Is there a gap in a four-state chain with the moves 02 ↔ 12, 10 ↔ 21 and 13 ↔ 30?

Each site of an infinite chain has the states |0⟩, |1⟩, |2⟩, |3⟩, and H = Σhᵢ, where hᵢ acts on 2 consecutive sites as P₁ + P₂ + P₃ + (1/2)P₄, with orthogonal projectors on
P₁: 2|02⟩ − |12⟩
P₂: 3|10⟩ + |21⟩
P₃: 2|13⟩ − |30⟩
P₄: |23⟩
Bound Δ, the infimum of the positive spectrum over all finite defects and domain walls between zero-energy states.

All bounds are rounded outwards (lower ones down, upper ones up). The percentage width comes from the printed bounds, as does the percentage after “at least”, which is rounded down.

The moves conserve the count N(3). Up to period 3, the repeating patterns on which no term acts are 0, 1, 2, 3 and 032.

Upper bounds. H maps a finite defect in such patterns only to other shapes and positions of it, and any positive level among these is at least Δ (z is the Bloch phase per step, tried at ±1). A search of hundreds of defects for low levels gave these examples:
- …111 3 000… only hops, in steps of 1. On it 5H = 5 − 2z − 2z⁻¹. At z = 1 this is 1/5.
- …333 10 222…, …333 21 222…, …333 11 222… and …333 20 222… form a closed class, which stays in place. On it 10H = [[17,3,−4,0], [3,3,0,−4], [−4,0,2,0], [0,−4,0,8]]. Here there is 1 zero mode, and the next level is (10 − √74)/10 ≤ 0.1398.
- …000 1010 222… belongs to a closed class of 32 shapes, which stays in place. Here there is 1 zero mode, and the next level is at most 0.05261.
- …111 222… reaches more than 1000 shapes. Keeping 3, 10, 40, 200, 1000 of them, always adding the narrowest neighbour (widths up to 2, 4, 6, 8, 10), and minimizing ⟨H²⟩/⟨H⟩, which ignores zero modes, gives Δ ≤ 0.133, 0.0715, 0.0487, 0.0387, 0.0336.

On 3 sites, h₁+h₂ splits the strings on which it acts into connected classes:
002 012 (and 8 more with this spectrum): [[4,−2], [−2,1]]/5, eigenvalues 0, 1
010 021 110 121: [[9,3,0,0], [3,9,0,−4], [0,0,9,3], [0,−4,3,3]]/10, characteristic polynomial x(x − 1)(10x² − 20x + 9), eigenvalues 0, (10 − √10)/10, 1, (10 + √10)/10
023 123: [[13,−4], [−4,7]]/10, eigenvalues 1/2, 3/2
100 210 221: [[9,3,0], [3,10,3], [0,3,1]]/10, eigenvalues 0, 7/10, 13/10
102 112 202 212: [[17,−4,0,3], [−4,2,0,0], [0,0,8,−4], [3,0,−4,3]]/10, characteristic polynomial x(x − 1)(50x² − 100x + 13), eigenvalues 0, (10 − √74)/10, 1, (10 + √74)/10
103 213 230: [[9,3,0], [3,9,−4], [0,−4,7]]/10, characteristic polynomial 50x³ − 125x² + 91x − 18, eigenvalues 0.322, 0.831, 1.35
113 130 300 (and 1 more with this spectrum): [[4,−2,0], [−2,5,−2], [0,−2,1]]/5, eigenvalues 0, 3/5, 7/5
223 (and 4 more with this spectrum): 1/2

Lower bounds. Let εₘ be the least nonzero level of m consecutive terms with open ends. Terms more than 1 apart commute, so their products are ≥ 0, and ‖h‖ ≤ 1. Squaring the block and adding its translates, as Knabe did, then gives Δ ≥ (mεₘ − 1)/(m − 1), which no length below makes positive. More flexibly, a semidefinite program makes Σᵢⱼhᵢhⱼ/(m − |i − j|) − γΣhᵢ/m + Y⊗1 − 1⊗Y ≥ 0 on the block, where Y acts on the excited states of m − 1 terms, within each class of strings that they connect. Over all translates Y cancels and only distant products are missing, so H² ≥ γH and Δ ≥ γ.
m | largest matrix | εₘ ≥ | in the class of | unknowns in Y | γ | seconds
2 | 4 | 0.1397 | 102 | 4 | fails (≈ −0.18) | 0.03
3 | 8 | 0.0950 | 0102 | 44 | fails (≈ −0.012) | 0.09
4 | 16 | 0.0654 | 10102 | 342 | 0.00354 | 1
5 | 32 | 0.0526 | 010102 | 2339 | 0.0162 | 9

What mattered at m = 4. Each version of that inequality is limited by a worst block state (uncertified), whose products at distance 0, 1, … add up to about the best γ, in units of its energy. With Y = 0 it has 18, 24, 31, 27% of its energy on successive terms, whereas Y forces equal shares.
version | % of its energy in the leading parts of h | products by distance | γ
Y = 0 | P₁: 51, P₂: 49 | 1.000, −1.260, 0.023, 0.004 | none
no products beyond distance 1 | P₂: 50, P₁: 50 | 1.000, −1.052 | none
full | P₁: 51, P₂: 49 | 1.0000, −1.0333, 0.0312, 0.0057 | 0.00354

So 0.0162 ≤ Δ ≤ 0.0336, a width of 52% of the upper bound. The level ε₅ exceeds Δ by at least 56%.